Free energy of dense polymers with rings on the square lattice

Each edge of the infinite square lattice is empty (0) or carries a bond (1). A vertex has Boltzmann weight 3 with one bond; 1 with two bonds in line or two bonds at a right angle; and is otherwise forbidden. Bound κ = lim Z^(1/N), where Z sums these weights on a rectangle of N vertices, with the outgoing edges free. The free energy per vertex is −kT ln κ.

Bounds are rounded outwards (lower ones down, upper ones up). Gaps and percentages come from the printed numbers.

Let λₙ and μₙ be the growth factors of Z per row on an open strip and on a cylinder, with rows of n vertices. Building Z column by column instead uses a matrix S that is symmetric, because the weights are mirror symmetric. Rayleigh's principle for S, with half of a strip as trial vector, gives κ^(n−m) ≥ λₙ/λₘ for even m < n, and tr Sⁿ gives κⁿ ≤ μₙ for even n (Calkin–Wilf).

Each growth factor is the top eigenvalue of a transfer matrix T, in which a row stands for the n edges that lead to the next. Rows equivalent under spatial symmetry form one class. Entry (i, j) sums the weights of all rows of class j that can follow one of class i. Rows that are forbidden, or that nothing can follow, are left out.

With no vertices a row is one free edge, so λ₀ = 2.
Strip of 1, on 0, 1: T = [7 5; 5 1], so λ₁ = 4 + √34 ≈ 9.8310.
Strip of 2, on 00, 01, 11: T = [25 32 17; 16 20 4; 17 8 1] has the characteristic factor x³ − 46x² − 288x + 2240, so λ₂ ≈ 50.801.
Cylinder of 2, joined both ways round, on 00, 01, 11: T = [19 12 11; 6 11 3; 11 6 1] has the characteristic factor x³ − 31x² + 28x + 744, so μ₂ ≈ 29.165.
Strip of 3, on 000, 001, 010, 011, 101, 111: T = [88 122 51 110 25 56; 61 37 55 69 3 13; 51 110 9 24 56 16; 55 69 12 19 13 4; 25 6 56 26 0 3; 56 26 16 8 3 1] maps (43, 25, 25, 19, 12, 14) to (11283, 6452, 6520, 4963, 3161, 3660), so 6452/25 ≤ λ₃ ≤ 3161/12. Numerically, λ₃ ≈ 260.88.
Cylinder of 3, on 000, 001, 011, 111: T = [28 99 57 36; 33 47 42 10; 19 42 20 3; 36 30 9 1] maps (40, 26, 17, 18) to (5311, 3436, 2246, 2391), so 2246/17 ≤ μ₃ ≤ 2391/18. Numerically, μ₃ ≈ 132.40.
Strip of 4, on 0000, 0001, 0010, 0011, 0101, 0110, 0111, 1001, 1011, 1111: T = [313 410 390 416 156 178 362 178 182 185; 205 217 286 140 100 181 227 39 34 43; 195 286 214 229 190 39 91 91 197 52; 208 140 229 197 54 52 65 22 46 13; 78 100 190 54 185 39 61 12 43 12; 178 362 78 104 78 9 24 185 104 16; 181 227 91 65 61 12 19 43 25 4; 178 78 182 44 24 185 86 9 6 10; 91 34 197 46 43 52 25 3 10 3; 185 86 104 26 24 16 8 10 6 1] maps (36, 21, 21, 16, 10, 16, 12, 13, 8, 9) to (48911, 27969, 28027, 21312, 13576, 21905, 16059, 17059, 10571, 11845), so 17059/13 ≤ λ₄ ≤ 21905/16. Numerically, λ₄ ≈ 1342.2.
Cylinder of 4, on 0000, 0001, 0011, 0101, 0111, 1111: T = [199 348 472 36 252 119; 87 263 186 63 156 33; 118 186 166 18 72 10; 18 126 36 119 66 9; 63 156 72 33 29 3; 119 132 40 18 12 1] maps (33, 18, 15, 7, 9, 10) to (23621, 12570, 10606, 4919, 6489, 7147), so 12570/18 ≤ μ₄ ≤ 6489/9. Numerically, μ₄ ≈ 707.96.

Each eigenvalue lies between a Rayleigh quotient and the largest ratio (Tv)ᵢ/vᵢ of a positive vector (Collatz–Wielandt), and what follows uses those enclosures unrounded, or the exact values. The table skips some odd n, takes the best m, and gives the least gap so far in ln κ over the estimated entropy, Δ ≈ 0.812 per vertex.
n | m | κ ≥ | κ ≤ | gap/Δ | time
1 | 0 | 4.9154 | – | – | <0.01 s
2 | 0 | 5.0399 | 5.4005 | 8.5% | <0.01 s
3 | 2 | 5.1353 | – | 6.2% | <0.01 s
4 | 2 | 5.1400 | 5.1583 | 0.44% | <0.01 s
5 | 4 | 5.1435 | – | 0.35% | <0.01 s
6 | 4 | 5.1437 | 5.1453 | 0.038% | <0.01 s
8 | 6 | 5.14383 | 5.14403 | 0.0048% | <0.01 s
10 | 8 | 5.143844 | 5.143871 | 0.00065% | 0.02 s
12 | 10 | 5.1438444 | 5.1438485 | 9.8×10⁻⁵% | 0.05 s
14 | 12 | 5.14384450 | 5.14384516 | 1.6×10⁻⁵% | 0.2 s
16 | 14 | 5.14384450 | 5.14384462 | 2.9×10⁻⁶% | 0.9 s

Parity matters here: λ₂/λ₁ = 5.167 exceeds κ and μ₃^(1/3) = 5.097 is below κ. In ln κ, the row n = 4 lies 0.092% of Δ below the best lower bound and 0.35% above the best upper one, whereas the naive λ₄^(1/4) = 6.053 lies 20% above the upper.

Altogether 1.637800757 ≤ ln κ ≤ 1.637800781. Averaging each vertex weight independently, like Pauling, gives κ ≈ 4 × 18/16 = 4.5000, whose logarithm lies 16% of Δ below the lower bound.